Confining the equilibrium size of ¹Ag in two electrons on four charges 1/3 (R × 5R/4 rectangle)

Two electrons move in the continuum around fixed point charges: X(1), X(2), X(3) and X(4) go round a rectangle, whose side X(1)–X(2) is R and whose side X(2)–X(3) is 5R/4. In atomic units Ĥ = h₁ + h₂ + 1/r₁₂ + C/R, with h = −∇²/2 − (1/3)/r_X(1) − (1/3)/r_X(2) − (1/3)/r_X(3) − (1/3)/r_X(4). Here C/R is the centres' exact repulsion, so C is 2·(1/9)/1 + 2·(1/9)/1.25 + 2·(1/9)/1.601 ≈ 0.539. The point group is D2h, with X(1) at (−0.63, −0.50, 0)R, X(2) at (−0.63, 0.50, 0)R, X(3) at (0.63, 0.50, 0)R and X(4) at (0.63, −0.50, 0)R. E(R) is the lowest level in ¹Ag (totally symmetric). Where is its minimum, with the shape held fixed?

Bounds are rounded outwards (lower ones down, upper ones up), C is rounded down in the bound for small R, and each chord's constant term comes from its rounded slope. Gaps and percentages come from the printed numbers, and the gaps are rounded up.

At each size, h is replaced by certified lower bounds on its levels, and 1/r₁₂ by the smaller (Q r₁₂ Q)⁻¹ on a set Q of orbital pairs. That is Bazley's lower bound on E, and it also gives a ρ below the next level. A normalized ψ of K correlated Gaussians gives the upper bound λ, with residual r = (Ĥ − λ)ψ. For a shift c that makes Ĥ + c positive, (Ĥ − E)(Ĥ − ρ)/(Ĥ + c) ≥ 0. This weighted form of Temple's inequality puts E within the gap μ(ρ + c)/(ρ − λ) of λ, for a certified μ ≥ ⟨r|(Ĥ + c)⁻¹|r⟩, rounded up far enough to cover the rounding of λ. An uncertified scan with a small basis locates the well and guides the choice of sizes. At R = 1.82, where ρ = −0.217 and c = 1.064:

K | λ | weighted gap
8 | −0.2943 | 0.00116·0.847/0.0773 ≤ 0.0128
16 | −0.29471 | 0.000210·0.847/0.07771 ≤ 0.00229
32 | −0.294780 | 3.92×10⁻⁵·0.847/0.077780 ≤ 0.000427
64 | −0.2947936 | 3.28×10⁻⁶·0.847/0.0777936 ≤ 0.0000358
128 | −0.29479458 | 4.07×10⁻⁷·0.847/0.07779458 ≤ 0.00000444
256 | −0.294794702 | 5.01×10⁻⁸·0.847/0.077794702 ≤ 0.000000546

The well's lowest upper bound is U = −0.294794702, at R = 1.82. Other sizes, each with its own c, can do with fewer Gaussians where they lie well above that:

R | Bazley | ρ | K | λ | weighted gap | best lower bound L | seconds
1 | −0.2362 | −0.123 | 16 | −0.22847 | 0.000174·1.409/0.10547 ≤ 0.00233 | −0.23080 | 17
1.55 | −0.2983 | −0.206 | 32 | −0.291060 | 2.47×10⁻⁵·1.097/0.085060 ≤ 0.000319 | −0.291379 | 18
1.75 | −0.3005 | −0.215 | 128 | −0.29459095 | 4.10×10⁻⁷·0.878/0.07959095 ≤ 0.00000453 | −0.29459548 | 51
1.801 | −0.3006 | −0.216 | 256 | −0.294781261 | 5.71×10⁻⁸·0.865/0.078781261 ≤ 0.000000627 | −0.294781888 | 140
1.814 | −0.3005 | −0.216 | 256 | −0.294793640 | 5.09×10⁻⁸·0.847/0.078793640 ≤ 0.000000548 | −0.294794188 | 120
1.82 | −0.3005 | −0.217 | 256 | −0.294794702 | 5.01×10⁻⁸·0.847/0.077794702 ≤ 0.000000546 | −0.294795248 | 130
1.824 | −0.3003 | −0.217 | 256 | −0.294793810 | 4.96×10⁻⁸·0.848/0.077793810 ≤ 0.000000541 | −0.294794351 | 160
1.835 | −0.3006 | −0.218 | 256 | −0.294784877 | 5.89×10⁻⁸·0.849/0.076784877 ≤ 0.000000652 | −0.294785529 | 130
1.88 | −0.3000 | −0.219 | 128 | −0.29465429 | 4.18×10⁻⁷·0.835/0.07565429 ≤ 0.00000462 | −0.29465891 | 43
2.08 | −0.2974 | −0.220 | 64 | −0.2925991 | 3.53×10⁻⁶·0.781/0.0725991 ≤ 0.0000380 | −0.2926371 | 23
3 | −0.2727 | −0.214 | 8 | −0.2698 | 0.00116·0.607/0.0558 ≤ 0.0127 | −0.2727 | 13
6.5 | −0.1991 | −0.169 | 8 | −0.1979 | 0.00144·0.339/0.0289 ≤ 0.0169 | −0.1991 | 12
14 | −0.1465 | −0.131 | 8 | −0.14576 | 0.000691·0.341/0.01476 ≤ 0.01597 | −0.1465 | 9.5

Scaling lengths by R turns R²Ĥ into a kinetic energy plus R times a fixed potential, so R²E is concave and lies above its chords. Between sizes a and b, R²(E − U) is therefore at least its own chord less |U|(R − a)(b − R). Give each size with L > U the reach w = R√((L − U)/|U|), rounded down. By Cauchy–Schwarz, E stays above U between two sizes whose reaches add up to more than the step between them:

R | L − U | w | w + next w, against the step
1 | 0.063994702 | 0.465 | 0.631 > 0.55
1.55 | 0.003415702 | 0.166 | 0.2114 > 0.2
1.75 | 0.000199222 | 0.0454 | 0.0572 > 0.051
1.801 | 0.000012814 | 0.0118 | 0.01419 > 0.013
1.814 | 0.000000514 | 0.00239 | —
1.82 | −0.000000546 | no reach | —
1.824 | 0.000000351 | 0.00199 | 0.01219 > 0.011
1.835 | 0.000009173 | 0.0102 | 0.0505 > 0.045
1.88 | 0.000135792 | 0.0403 | 0.2173 > 0.2
2.08 | 0.002157602 | 0.177 | 0.998 > 0.92
3 | 0.022094702 | 0.821 | 4.521 > 3.5
6.5 | 0.095694702 | 3.7 | 13.62 > 7.5
14 | 0.148294702 | 9.92 | —

For small R, uniting the centres and dropping the electrons' repulsion (1s², charge 4/3) gives E ≥ −16/9 + 0.5388/R, which is at least 0.01 up to R = 0.3. Its reach there is 0.305, and 0.77 > 0.7 joins it to R = 1. For large R, the lowest level of h is above −0.1193 at R = 14 and never falls on stretching (Lieb and Simon), so from there on E ≥ −0.2386 > U. Over all R, then, E is lowest between R = 1.814 and 1.824 (±0.27%). The chords there, rounded down to R²E ≥ 0.974318651 − 1.071867270R and 0.977268034 − 1.073487810R, keep E above −0.29479562 and −0.29479530, so that minimum is in [−0.29479562, −0.294794702]. The minimum is between 0.183683590 and 0.18368451 below separated centres with one 1s electron on a charge 1/3 and one 1s electron on another charge 1/3 (−1/18 − 1/18 = −1/9), a depth known to ±0.00025%. Other ways of breaking up, or of changing shape, may lie lower. Bazley's bounds alone first exceed U at R = 1 and 3, going outwards.